Delsarte–Yudin bounds for 7 particles on the sphere S² with the soft-core repulsion 1/(1 + r³)

N = 7 classical particles lie on the unit sphere in ℝ³, and r is the chord between two. The energy E sums 1/(1 + r³) over all 21 pairs, and E₀ is its minimum. Particles may coincide.

Bounds, including those on the energy's second difference in N, are rounded outwards (lower ones down, upper ones up). Gaps and the slack on the trial come from the printed bounds.

Write 1/(1 + r³) as f(t), with t = x·y = 1 − r²/2. The zonal polynomials of S² are P₁ = t, P₂ = (3t² − 1)/2, P₃ = (5t³ − 3t)/2, P₄ = (35t⁴ − 30t² + 3)/8, P₅ = (63t⁵ − 70t³ + 15t)/8, … By the addition theorem, each structure factor S_k = 1 + (2/7) Σ_pairs P_k(t) is a sum of squares. For h = Σ c_k P_k,
E = 24.5 c₀ − 3.5 h(1) + Σ_pairs (f − h) + 3.5 Σ_(k≥1) c_k S_k,
so E₀ ≥ 24.5 c₀ − 3.5 h(1) if h ≤ f and c₁, c₂, … ≥ 0. Numerically f = 0.362 + 0.403 P₁ + 0.210 P₂ + 0.0677 P₃ + 0.00351 P₄ − 0.0142 P₅ − 0.0135 P₆ − 0.00870 P₇ + … The negative P₅ term rules out h = f.

Linear programs find h, and interval arithmetic proves h ≤ f. The dual optimum (uncertified) gives a particle w partners at each contact point t, and its first negative S_k shows the least degree worth trying next.
degree | t (w) with w ≥ 0.01 | f(t) | lower bound | next S_k ≤ −0.002 (k ≤ 30) | seconds
1 | −0.167 (6) | 0.219 | 4.600 | S₂ = −1.8 | 0.06
2 | −1 (1.3), 0.067 (4.7) | 0.111, 0.282 | 5.131 | S₃ = −0.78 | 0.07
3 | −0.805 (1.9), 0.138 (4.1) | 0.127, 0.306 | 5.2189 | S₆ = −0.56 | 0.06
6 | −1 (0.27), −0.756 (1.7), 0.142 (4) | 0.111, 0.132, 0.308 | 5.2212 | S₇ = −0.19 | 0.06
8 | −0.917 (0.74), −0.701 (1.3), 0.144 (4) | 0.118, 0.137, 0.309 | 5.2219 | – | 0.07

The best of 300 descents has, numerically, the point group D5h and 2 kinds of site (5 + 2). Its pairs lie at t = −1 (×1), −0.809 (×5), 0 (×10), 0.309 (×5), where f = 0.1111, 0.1269, 0.2612, 0.3810 (at the unrounded t). Its S_k start 0, 0.036, 0, 2.1, 1.8, 0.027, 0.81. Its verified energy gives 5.2219 ≤ E₀ ≤ 5.2626. Random positions average 7.600, so the correlation energy (the amount that the upper bound saves) is 2.337. Relative to the correlation energy, the gap is 28% at degree 1, 5.6% at 2, 1.9% at 3, 1.8% at 6 and 1.7% at 8.

A short certificate is exactly
h = 0.3402 + 0.354 P₁ + 0.16 P₂ + 0.037 P₃,
with h ≤ f proved on 12 subintervals. It has h(1) = 0.8912 against f(1) = 1, so E₀ ≥ 5.2157. Its slack on the trial is 0.0469. From unrounded values, S₂ supplies 42.7% of that. The table shares out the rest, assigning the trial's pairs to the nearest local minimum of f − h.
t | P₁, P₂, P₃ | f | h | pairs | share of slack
−0.81 | −0.81, 0.484, −0.114 | 0.1268 | 0.1267 | 6 | 4.7%
0.14 | 0.14, −0.471, −0.203 | 0.3071 | 0.3069 | 15 | 52.6%
1 | 1, 1, 1 | 1.0000 | 0.8912 | 0 | 0%

The same h gives E₀ ≥ 0.1701N² − 0.4456N for every N.
N | lower | upper
5 | 2.024 | 2.163
6 | 3.4500 | 3.4678
7 | 5.2157 | 5.2626
8 | 7.3216 | 7.3640
9 | 9.7677 | 9.8561
With the best bounds for 7, this puts E₀(8) − 2E₀(7) + E₀(6) between 0.24 and 0.39.